Bounds on ground-state correlations in the pair-hopping model on the two-leg ladder at n = 1

Spin-½ electrons move on an infinite one-dimensional lattice with sites A and B in each cell. Each cell's bonds, with the far end's cell offset in brackets, are of two types:
  α (legs): A–A(1), B–B(1), with t = 1, W = −2
  β (rungs): A–B, with t = 2, W = −8
Each site has three bonds.

  H = Σ_bonds [−t T_ij − W P_ij] + Σ_sites (U/2) q_i²,

with T_ij = Σ_σ (c†_iσ c_jσ + h.c.), q_i = n_i − 1 and P_ij = c†_i↑ c†_i↓ c_j↓ c_j↑ + h.c. Here U = 2. There is n = 1 electron per site, and e is the ground-state energy per site. What can be proved about ⟨q(A0)²⟩ and ⟨S(A0)·S(B0)⟩, with S_i the spin at i, and about other local means, in any ground state averaged over the translations and point symmetries of H? Sites are named by position, so B1 is site B of cell 1.

Bounds and proved ranges are rounded outwards (lower ends down, upper ends up), and a tiny safety margin can shift even round values. Percentages and ratios come from the printed numbers.

Averaging also over spin rotations and the particle–hole symmetry changes none of the means bounded here. The state's expectation values (moments) have the given density, and obey four more kinds of constraint. Minimizing and maximizing a mean over all symmetric moments that do so is a semidefinite program, whose dual certifies the range.

Positivity: ⟨O†O⟩ ≥ 0 for every O on one bond, and for all linear combinations of the following. Operators are taken from windows: those of radius 0 to 5, counted in bonds, around the site A0 hold 1, 4, 8, 12, 16 and 20 sites. The largest supplies c_i; b_i. That of radius 3 supplies S_i; {n_i, n_i²}; c_i c_i; c†_i c_j; c_i c_j; q_i c_j; S_i c_j; c†_i c_j c_j; S_i S_j. Here a pair i, j is a bond; b_iσ = (2n_i,−σ − 1)c_iσ. Adjoints and all spin components are included. Positivity is also imposed for all O on the sites A0 B0 A1 B1. These involve 749 moments and give e ≥ −3.471.

Energy: a ground state lies below every trial state. Uncorrelated sites, filled at random so as to minimize just the on-site terms, have energy 0. A Hartree–Fock state with no appreciable local spins and about equal densities on all sites gives e ≤ −1.698. A matrix-product state of bond dimension 16 gives e ≤ −3.281. So the moments' energy is held below −3.281.

Stationarity: ⟨[H, O]⟩ = 0 for every number-conserving O. A search among O of low degree gave two independent equations with no new moments, raising the bound to −3.470.

Stability: the state is a ground state of H − μN for some chemical potential μ, so ⟨O†[H − μN, O]⟩ ≥ 0. This is imposed for linear combinations of one-site operators from the window of radius 3. Particle–hole symmetry allows μ = 0, so they may add or remove particles. For Hermitian O it is the sum rule ⟨[O, [H, O]]⟩ ≥ 0:
  O = q(A0) gives 2⟨T(A0,B0)⟩ − 32⟨P(A0,B0)⟩ + 2⟨T(A0,A1)⟩ − 16⟨P(A0,A1)⟩ ≥ 0;
  O = q(A0)² gives 2⟨T(A0,B0)⟩ + 2⟨T(A0,A1)⟩ ≥ 0.

The table has the proved ranges as constraints are added, and then as some are weakened again.
constraints | ⟨q(A0)²⟩ | ⟨S(A0)·S(B0)⟩ | seconds
single bonds and energy | 0.508 to 1.000 | −0.369 to 0.108 | <0.1
positivity and energy | 0.901 to 1.000 | −0.054 to 0.018 | 5
+ stationarity | 0.913 to 1.000 | −0.051 to 0.016 | 5
+ stability | 0.913 to 1.000 | −0.051 to 0.016 | 6
all four, with the mean-field ceiling −1.698 | 0.357 to 1.000 | −0.443 to 0.132 | 6
no energy ceiling | 0.088 to 1.000 | −0.611 to 0.184 | 5
no energy ceiling and no stability | 0.000 to 1.000 | −0.661 to 0.250 | 5
For ⟨q(A0)²⟩, stationarity narrows the range by 12%. With no ceiling it is 10 times as wide, and there stability cuts 8.8% of the range. For ⟨S(A0)·S(B0)⟩, stationarity narrows the range by 6.9%. With no ceiling it is 12 times as wide, and there stability cuts 13% of the range.

With all constraints, the proved ranges are these, beside uncertified values.
mean | bonds apart | proved range | best trial state | mean field
⟨q(A0)²⟩ | 0 | 0.913 to 1.000 | 0.995 | 0.500
⟨T(A0,A1)⟩ | 1 | −0.001 to 0.263 | 0.075 | 0.394
⟨T(A0,B0)⟩ | 1 | −0.012 to 0.161 | 0.0002 | 0.000
⟨T(A0,A3)⟩ | 3 | −0.369 to 0.373 | −0.00005 | −0.008
⟨T(A0,B2)⟩ | 3 | −0.365 to 0.367 | −0.00003 | 0.000
⟨S(A0)·S(B0)⟩ | 1 | −0.051 to 0.016 | 0.00002 | 0.115
⟨S(A0)·S(A1)⟩ | 1 | −0.033 to 0.014 | −0.002 | −0.015
⟨S(A0)·S(B1)⟩ | 2 | −0.044 to 0.016 | −0.00001 | 0.000
⟨S(A0)·S(A2)⟩ | 2 | −0.047 to 0.046 | −0.000008 | 0.000
⟨q(A0) q(A1)⟩ | 1 | −0.302 to 0.104 | −0.059 | −0.019
⟨q(A0) q(B0)⟩ | 1 | −0.965 to −0.548 | −0.886 | −0.461
⟨q(A0) q(A2)⟩ | 2 | −0.965 to 0.938 | −0.0003 | 0.000
⟨q(A0) q(B1)⟩ | 2 | −0.229 to 0.220 | 0.007 | 0.000
⟨q(A0) q(A3)⟩ | 3 | −1.000 to 1.000 | −0.0002 | −0.00001
⟨P(A0,B0)⟩ | 1 | −0.976 to −0.761 | −0.937 | −0.461
⟨P(A0,A1)⟩ | 1 | −0.592 to −0.126 | −0.226 | 0.019

The sign of the spin correlation is left open for ⟨S(A0)·S(B0)⟩, ⟨S(A0)·S(A1)⟩, ⟨S(A0)·S(B1)⟩ and ⟨S(A0)·S(A2)⟩. The ranges prove, for instance, ⟨q(A0) q(A1)⟩ > ⟨q(A0) q(B0)⟩ and ⟨P(A0,A1)⟩ > ⟨P(A0,B0)⟩. They exclude the mean-field value of ⟨q(A0)²⟩, ⟨T(A0,A1)⟩, ⟨S(A0)·S(B0)⟩, ⟨q(A0) q(B0)⟩, ⟨P(A0,B0)⟩ and ⟨P(A0,A1)⟩. The energy itself is known to 5.8% of the 3.281 gained over the uncorrelated sites: −3.470 ≤ e ≤ −3.281.